Bottom of the lowest band, from local energies, in a hexagonal lattice with space group P6₃/mmc

A particle in the infinite continuum has H = −∇² + V, where

V = −1.5 C₁
C₁ = [sin x − sin y − sin(x − y)] sin z

The coordinates are the phases bᵢ·r of the cell's reciprocal basis, so ∇² = ∂x² + ∂x∂y + ∂y² + 1.5∂z², with energies in units of ħ²b₁²/2m. Reciprocal vectors G = (h, j, l) have integer entries, and |G|² = h² + hj + j² + 1.5l². Bound the least energy E₀, which is measured from V's mean.

Bounds are rounded outwards (lower ones down, upper ones up). Percentages come from the printed numbers.

Term by term V ≥ −(1.5×3) = −4.5, and subdividing the cell proves V ≥ v = −3.9. To improve on E₀ ≥ −3.9, write H = (∇ + ∇S)†·(∇ + ∇S) + ε, with S real and periodic. Here ε = V + ∇²S − |∇S|² is the local energy of exp(−S). The first term is nonnegative and annihilates exp(−S), so min ε ≤ E₀ ≤ max ε (Barta).

Build S from C₁. Each symmetrized wave C below has −∇²C = tC, so its coefficient in ∇Cᵢ·∇Cⱼ is that in CᵢCⱼ times (tᵢ + tⱼ − t)/2.

wave | t | size at most
C₁ | 2.5 | 3
C₂ = cos x + cos y + cos(x − y) | 1 | 3
C₃ = cos(2x − y) + cos(x − 2y) + cos(x + y) | 3 | 3
C₄ = cos 2x + cos 2y + cos(2x − 2y) | 4 | 3
C₅ = cos 2z | 6 | 1
C₆ = [cos x + cos y + cos(x − y)] cos 2z | 7 | 3
C₇ = [cos(2x − y) + cos(x − 2y) + cos(x + y)] cos 2z | 9 | 3
C₈ = [cos 2x + cos 2y + cos(2x − 2y)] cos 2z | 10 | 3

C₁² = 3/4 − (1/2) C₂ + (1/2) C₃ − (1/4) C₄ − (3/4) C₅ + (1/2) C₆ − (1/2) C₇ + (1/4) C₈, so |∇C₁|² = 15/8 − C₂ + (1/2) C₃ − (1/8) C₄ + (3/8) C₅ − (1/2) C₆ + C₇ − (5/8) C₈

For S = s₁C₁, ε has mean −1.875 s₁², and its terms include C₁ times −1.5 − 2.5 s₁.

The coefficient −0.6 would make ∇²S cancel V. Tuned for a term-by-term estimate, S = −0.28 C₁ gives
ε = −0.147 − 0.8 C₁ + 0.0784 C₂ − 0.0392 C₃ + 0.0098 C₄ − 0.0294 C₅ + 0.0392 C₆ − 0.0784 C₇ + 0.049 C₈.
The waves add up to at most 3.3114 in size, so E₀ ≥ −3.459.

Tuned for the true minimum, S = −0.35 C₁ gives
ε = −0.2296875 − 0.625 C₁ + 0.1225 C₂ − 0.06125 C₃ + 0.0153125 C₄ − 0.0459375 C₅ + 0.06125 C₆ − 0.1225 C₇ + 0.0765625 C₈.
Subdivision proves −1.772 ≤ ε ≤ 1.63 everywhere.

Since min ε is concave in S, it can be maximized numerically, and then proved by subdivision. The listed waves join S in order of their terms' sizes in the last ε above. The shortfall is measured from the upper end of −0.8413 ≤ E₀ ≤ −0.8412, which Ritz's method and a Schur complement give in 812 fully symmetric functions (the ground state is positive, so it has that symmetry).

waves in S | rounded coefficient of C₁ | E₀ ≥ | relative shortfall | time
C₁ | −0.35 | −1.772 | 111% | 39 ms
+ C₂, C₇ | −0.43 | −1.160 | 38% | 0.4 s
+ C₃, C₆, C₈ | −0.48 | −1.093 | 30% | 0.4 s
+ C₄, C₅ | −0.47 | −1.041 | 24% | 0.4 s
+ 8 more from the previous row's ε | −0.54 | −0.918 | 9.1% | 0.6 s
+ 16 more from the previous row's ε | −0.58 | −0.867 | 3.1% | 1.2 s

Second-order perturbation theory gives −1.5²×(3/4)/2.5 ≈ −0.6750, which is provably too high, by about 20% of |E₀|.

Scale V by λ, and compare the first row's bound and relative shortfall with those of the Schur complement on the 3 functions of least t, which lowers λV among the rest to a floor proved afresh for each λ. Barta's bounds use the unrounded coefficients.

λ | E₀ at most | floor of λV | rounded coefficient in S | Barta | Schur
0.25 | −0.04341 | −0.975 | −0.13 | −0.1959 (351%) | −0.04368 (0.62%)
1 | −0.8412 | −3.9 | −0.35 | −1.772 (111%) | −1.520 (81%)
4 | −8.69 | −15.6 | −0.80 | −10.66 (23%) | −14.92 (72%)
16 | −48.0 | −62.4 | −1.7 | −51.8 (7.9%) | −71.3 (49%)

Barta's bound is the higher only at λ = 4 and 16.